Hydrogen in a spherical cavity: local-energy bounds

In atomic units, H = −½∇² − 1/r acts in the 3D continuum region r < 8, with ψ = 0 at r = 8. Bound E, the lowest level with ℓ = 1, from both sides. Levels are counted within that sector.

Bounds, including intermediate ones, are rounded outwards (lower ones down, upper ones up). Gaps and shortfalls come from the printed numbers.

Removing the wall at r = 8 lowers every level, to the Coulomb level n = 1 + 1 = 2, so E ≥ −1²/(2·2²) = −0.1250. A share 0.89 of the kinetic energy holds −1/r above its level n = 2, −0.125/0.89. The other 0.11 sees the empty cavity, whose lowest level exceeds 0.1577, so E ≥ 0.11·0.1577 − 0.125/0.89 ≥ −0.1232. The tangent 1/r ≤ (35/32)/r² + 8/35 turns the empty cavity's Bessel order 3/2 into 1/4. That function's first positive zero exceeds 2.78, so E ≥ 2.78²/128 − 8/35 ≥ −0.1682.

Put r = 8x and write the radial function as r f(x). On 0 < x < 1,
  Hf = [−x f″ − 4f′ − 16f]/(128x).
The boundary condition is f(1) = 0. If f > 0 inside, E lies between the extremes of the local energy e = Hf/f (Barta). For e to stay finite, f needs f′(0) = −4f(0) (the cusp) and f″(1) = −4f′(1).

For f = a₀ + a₁x + a₂x² + a₃x³ that means 4a₀ + a₁ = 0, a₀ + a₁ + a₂ + a₃ = 0 and 2a₁ + 5a₂ + 9a₃ = 0, so f = 4 − 16x + 19x² − 7x³ = (1 − x)(4 − 12x + 7x²). It has a zero between 0 and 1/2, since f(1/2) = −1/8, and gives no bound.

Degree 5 allows:
  f = (1 − x)(11 − 33x + 47x² − 33x³ + 9x⁴) = 11 − 44x + 80x² − 80x³ + 42x⁴ − 9x⁵,
  f′ = −44 + 160x − 240x² + 168x³ − 45x⁴,
  f″ = 160 − 480x + 504x² − 180x³,
  128x·Hf = −96x + 160x² + 104x³ − 312x⁴ + 144x⁵,
  e = (−12 + 8x + 21x² − 18x³)/(176 − 528x + 752x² − 528x³ + 144x⁴).
Expand both polynomials in x^j(1 − x)^(4 − j):
j | numerator | denominator | ratio
0 | −12 | 176 | −0.068
1 | −40 | 176 | −0.227
2 | −27 | 224 | −0.121
3 | 0 | 96 | 0.000
4 | −1 | 16 | −0.063
The denominators are positive, so f has no other zero and e is a weighted mean of the ratios. Rows 1 and 3, rounded outwards, prove −0.228 ≤ E ≤ 0.000. Subdivision sharpens that to −0.120 ≤ E ≤ −0.046, with e least near x = 0.42.

Degree 7 does better:
  f = (1 − x)(14 − 42x + 65x² − 65x³ + 43x⁴ − 17x⁵ + 3x⁶) = 14 − 56x + 107x² − 130x³ + 108x⁴ − 60x⁵ + 20x⁶ − 3x⁷,
  f′ = −56 + 214x − 390x² + 432x³ − 300x⁴ + 120x⁵ − 21x⁶,
  f″ = 214 − 780x + 1296x² − 1200x³ + 600x⁴ − 126x⁵,
  128x·Hf = −174x + 628x² − 944x³ + 672x⁴ − 120x⁵ − 110x⁶ + 48x⁷,
  e = (−87 + 227x − 245x² + 91x³ + 31x⁴ − 24x⁵)/(896 − 2688x + 4160x² − 4160x³ + 2752x⁴ − 1088x⁵ + 192x⁶).
Expand both polynomials in x^j(1 − x)^(6 − j):
j | numerator | denominator | ratio
0 | −87 | 896 | −0.0971
1 | −295 | 2688 | −0.1097
2 | −415 | 4160 | −0.0998
3 | −359 | 3520 | −0.1020
4 | −201 | 1792 | −0.1122
5 | −56 | 512 | −0.1094
6 | −7 | 64 | −0.1094
Rows 4 and 0, rounded outwards, prove −0.1122 ≤ E ≤ −0.0970.

The next level in the sector is Δ ≈ 0.262 higher. Polynomials fitted to flatten e about a numerical solution's energy, checked exactly, give:
degree | lower | upper | gap/Δ | seconds
5 | −0.130 | −0.068 | 0.24 | 0.006
7 | −0.1053 | −0.1036 | 0.0065 | 0.01
9 | −0.104462 | −0.104438 | 9.2e-5 | 0.01
11 | −0.10445018 | −0.10444995 | 8.8e-7 | 0.02

At E ≈ −0.10445 the eigenfunction's series begins 1 − 4x + 7.74x² − 9.85x³ + 9.32x⁴ − 7.02x⁵, and f/14 begins 1 − 4x + 7.64x² − 9.29x³ + 7.71x⁴ − 4.29x⁵. The printed f of degree 7 has ⟨r⟩ ≈ 3.804, against 3.821 for the eigenfunction (both uncertified). Its bounds are 0.058 Δ apart, while its mean energy is only 4.2e-5 Δ above E (from unrounded values). The comparison bounds fall short of the best upper bound by 0.078 Δ (free atom), 0.072 Δ (shared kinetic energy) and 0.24 Δ (inverse-square tangent).

The sector's lowest level of H + g/r is concave in g, with slope ⟨1/r⟩. Local-energy bounds put it above −0.0744 at g = 0.1, above −0.1359 at g = −0.1 and below −0.1044 at g = 0. The two chords give 0.300 ≤ ⟨1/r⟩ ≤ 0.315. By the virial theorem the mean pressure on the wall is P = (2E + ⟨1/r⟩)/(2048π), so 0.0000141 ≤ P ≤ 0.0000165.